Young-diagram inequalities for the SU(3) ladder with staggered dimerization

For each n ∈ ℤ, the sites aₙ and bₙ have three states (colours), P swaps two sites, and

H = Σₙ [2 P(bₙ, aₙ₊₁) + P(aₙ, bₙ₊₁) + 4 P(aₙ, bₙ)].

Bound the ground-state energy per cell, e, in exact rationals.

Bounds and percentage ranges are rounded outwards (lower ends down, upper ends up). The gap and percentages come from the printed bounds.

Averaged over n, let x = ⟨P(bₙ, aₙ₊₁)⟩, y = ⟨P(aₙ, bₙ₊₁)⟩ and z = ⟨P(aₙ, bₙ)⟩, so that e = 2x + y + 4z. A block here is two groups of sites, with one coupling inside each and one between them. The sum P(A) of all swaps in a group equals Σ(column − row) over the boxes of its Young diagram, which has at most three rows and is written by row lengths. The swaps across are P(A; B) = P(A ∪ B) − P(A) − P(B), and α⊗β → γ gives the diagrams of A, B and A ∪ B. A block's lowest level, averaged over its images under the lattice's symmetries, is a linear inequality on the means, and a linear program combines these.

Single bonds give x ≥ −1, y ≥ −1 and z ≥ −1, so e ≥ −2 − 1 − 4 = −7. Such blocks of three gain nothing in x, y and z alone.

Blocks of four sites:
- P(a₁, a₂; b₁, b₂) is least for [11]⊗[2] → [211], at −2 + 1 − 1 = −2, tied with [2]⊗[11] → [211] and [2]⊗[2] → [22], so x + y + 2z ≥ −2 (the last optimum had −4).
Then e = x + (x + y + 2z) + 2z ≥ −1 − 2 − 2 = −5. An optimal point is x = −1, y = 1, z = −1. Such blocks of five or six gain nothing in x, y and z alone.

Bring in the uncoupled p = ⟨P(aₙ, aₙ₊₁) + P(bₙ, bₙ₊₁)⟩/2, which must cancel in the end:
- 2P(a₁, a₂; b₁) − P(a₁, a₂) is least for [11]⊗[1] → [111], at 2(−3 + 1) − (−1) = −3, tied with [2]⊗[1] → [21], so 2x + 2z − p ≥ −3.
- P(a₁, b₂; b₁, a₂) is least for [11]⊗[2] → [211], at −2 + 1 − 1 = −2, tied with [2]⊗[11] → [211] and [2]⊗[2] → [22], so z + p ≥ −1.
Then e = (x + y + 2z) + (1/2)(2x + 2z − p) + (1/2)z + (1/2)(z + p) ≥ −2 − 3/2 − 1/2 − 1/2 = −9/2 = −4.5. An optimal point is x = −1/2, y = 1/2, z = −1, p = 0.

All two-group blocks of up to six among seven consecutive sites (ordered a₁, b₁, a₂, …), with 9 unknowns, stay at −9/2. The uncoupled p was picked with hindsight, by trying subsets of the means in this program's certificate.

From above, take products of antisymmetrized blocks. A swap is −1 inside one, and between blocks its mean is the chance of equal colours. Periods of 1, 2, 3 and 4 cells were searched.
- Single sites, repeated every cell: give colour 1 to a₁ and colour 2 to b₁. Then x = 0, y = 0 and z = 0, so e ≤ 0.
- Pairs, repeated every two cells: antisymmetrize a₁b₁ in colours {1, 2} and a₂b₂ in colours {1, 3}. Then x = 1/4, y = 1/4 and z = −1, so e ≤ −13/4 = −3.25.
- Up to three sites: nothing lower was found.

Numerically, weighted clusters of 9 sites certify e ≥ −4.099 (1 s), and a matrix-product state of bond dimension 32 certifies e ≤ −4.013 (2 s). The gap between the rational bounds −9/2 and −13/4 is 1.25, about 20% of the best upper bound's depth below the infinite-temperature energy of 7/3. By the numerical bounds, the rational lower bound's own error is 32 to 39% of that gap.

The matrix-product state has x = −0.3093, y = 0.3271, z = −0.9304 and p = 0.0995 (uncertified). Its excess over −9/2 is the sum of each inequality's slack times its multiplier:

inequality | slack | multiplier | product
x + y + 2z ≥ −2 | 0.1570 | 1 | 0.1570
2x + 2z − p ≥ −3 | 0.4211 | 1/2 | 0.2106
z ≥ −1 | 0.0696 | 1/2 | 0.0348
z + p ≥ −1 | 0.1691 | 1/2 | 0.0846

These products, from the rounded means, add up to 0.4870.

With coupling J on the z bonds, e = 2x + y + Jz. Leaving out the uncoupled pairs, the inequalities above give:

J | optimal x, y, z | e ≥
0 to 2 | −1, −1, 0 | −3
2 to 8 | −1, 1, −1 | −1 − J